A particle in a floor plan of 16 rectangles

· · A · B · · ·
· · C D E F G H
I J K L M N · ·
· · O · P · · ·

The columns are 1, 1, 1, 4, 4, 2, 2 and 1 wide, and the rows, from the top, 2, 4, 1 and 4 high. Bound the lowest eigenvalue λ of the continuum −∇² in the lettered region, with ψ = 0 on its walls. How is the kinetic energy shared between the directions?

Bounds, including the ranges in percent, are rounded outwards (lower ones down, upper ones up). Gaps and those ranges come from the printed bounds.

Enlarging the region lowers λ, so the enclosing 16×11 box gives λ ≥ π²(1/256 + 1/121) ≥ 0.1201. Rounding it into a disc of the same area 99 also lowers it (Faber–Krahn), so λ ≥ 2.4048²π/99 ≥ 0.1835. Along a wall-to-wall chord of length ℓ, the kinetic energy is at least π²/ℓ² per unit probability. Summed over the axis-parallel chords through a point, 1/ℓ² is 1/196 + 1/121 = 317/23716 in C and E; 1/169 + 1/121 = 290/20449 in K and M; 1/196 + 1/25 = 221/4900 in D and F; 1/169 + 1/25 = 194/4225 in L and N; 1/196 + 1/16 = 53/784 in G and H; 1/121 + 1/16 = 137/1936 in B and P; and no less in A, I, J and O. So λ ≥ 317π²/23716 ≥ 0.1319.

The inscribed 11×5 rectangle CDEFKLMN gives λ ≤ 146π²/3025 ≤ 0.4764. A better trial state mixes the normalized ground states of three rectangles, each extended by zero: u₁ on CDEFKLMN (11×5, level 0.4764), u₂ on CDEFGH (14×4, level 0.6673) and u₃ on BEMP (4×11, level 0.6985). Where they overlap, (∫uᵢuⱼ, ∫∇uᵢ·∇uⱼ) is (0.854, 0.381) for u₁u₂; (0.531, 0.0867) for u₁u₃; (0.452, 0.0597) for u₂u₃. These are rounded to the safe side, and ψ = 10u₁ + u₂ + 5u₃ has ∫ψ² ≥ 200.7 and ∫|∇ψ|² ≤ 82.6568, so λ ≤ 0.4119.

Hersch's method gives each shared edge its own number p, and adds p∫ψ² over that edge to the energy on one side and −p∫ψ² on the other, which changes nothing in total. Each rectangle then separates into intervals with these Robin coefficients at their ends (∞ at walls), and λ is at least the lowest rectangle's level. The table gives each interval's two coefficients and its ground state, with rounded constants and coordinates measured within the rectangle, and adds up the exact levels, each rounded down.

rectangle | x ends: ground state | y ends: ground state | level ≥
A | (∞, ∞): sin(πx) | (−3.09, ∞): sinh(3.09(2−y)) | 9.869 − 9.548 = 0.321
B | (∞, ∞): sin(πx/4) | (−0.69, ∞): sinh(0.555(2−y)) | 0.616 − 0.308 = 0.308
C | (∞, −1.01): sinh(0.173x) | (0.85, 3.09): sin(0.587(4−y) + 0.19) | −0.031 + 0.344 = 0.313
D | (1.01, −0.3): sinh(0.258x + 0.26) | (0.75, ∞): sin(0.614(4−y)) | −0.067 + 0.376 = 0.309
E | (0.3, 0.35): cos(0.364x − 0.69) | (0.3, 0.69): sin(0.414(4−y) + 0.54) | 0.132 + 0.171 = 0.303
F | (−0.35, 0.59): sinh(0.273(2−x) + 0.50) | (0.78, ∞): sin(0.618(4−y)) | −0.075 + 0.381 = 0.306
G | (−0.59, 1.1): sinh(0.547(2−x) + 0.55) | (∞, ∞): sin(πy/4) | −0.300 + 0.616 = 0.316
H | (−1.1, ∞): sinh(0.553(1−x)) | (∞, ∞): sin(πy/4) | −0.307 + 0.616 = 0.309
I | (∞, −3.1): sinh(3.09x) | (∞, ∞): sin(πy) | −9.531 + 9.869 = 0.338
J | (3.1, −3.09): sinh(3.09x + 3.2) | (∞, ∞): sin(πy) | −9.548 + 9.869 = 0.321
K | (3.09, −0.51): sin(0.728x + 0.23) | (3.09, −0.85): sinh(0.472y + 0.15) | 0.530 − 0.223 = 0.307
L | (0.51, −0.62): cosh(0.621x + 1.2) | (∞, −0.75): sin(0.845y) | −0.386 + 0.713 = 0.327
M | (0.62, 0.69): cos(0.472x − 0.92) | (0.57, −0.3): sin(0.301y + 0.49) | 0.223 + 0.090 = 0.313
N | (−0.69, ∞): sinh(0.555(2−x)) | (∞, −0.78): sin(0.795y) | −0.308 + 0.631 = 0.323
O | (∞, ∞): sin(πx) | (∞, −3.09): sinh(3.09y) | 9.869 − 9.549 = 0.320
P | (∞, ∞): sin(πx/4) | (∞, −0.57): sinh(0.557y) | 0.616 − 0.311 = 0.305

Hence λ ≥ 0.303, set by E. Subdividing tightens this. Each row below uses the optimal p on its grid for the lower bound, and Rayleigh–Ritz with piecewise biquadratic functions for the upper one. Graded parts grow as 1:3:5:… from both ends.

parts per side | numbers p | functions | lower | upper | gap/upper | time
1 | 18 | 37 | 0.306 | 0.342 | 11% | 6 ms
2 equal | 100 | 201 | 0.311 | 0.338 | 8.0% | 20 ms
4 equal | 456 | 913 | 0.321 | 0.335 | 4.2% | 70 ms
8 equal | 1936 | 3873 | 0.3276 | 0.3338 | 1.9% | 0.2 s
8 graded | 1936 | 3873 | 0.3304 | 0.3332 | 0.84% | 0.3 s
16 graded | 7968 | 15937 | 0.33225 | 0.33306 | 0.24% | 0.9 s

The certificate's 0.303 closes 80% of the gap between Faber–Krahn's 0.1835 and the upper bound 0.33306.

Let T be the ground state's kinetic energy along the x axis. Multiplying that term by t is the same as dividing lengths along the axis by √t, and the new level is at most 0.33306 + (t − 1)T.

t | lower | upper | hence
0.25 | 0.18466 | 0.18530 | T ≤ 0.198
0.64 | 0.2781 | 0.2794 | T ≤ 0.153
0.81 | 0.3058 | 0.3072 | T ≤ 0.144
1.21 | 0.3560 | 0.3575 | T ≥ 0.109
1.44 | 0.3793 | 0.3809 | T ≥ 0.105
4 | 0.171 | 0.566 | T ≥ −0.0541

With 0.33225 ≤ λ ≤ 0.33306, T is 32% to 44% of λ along x (the best trial state has 37.6%).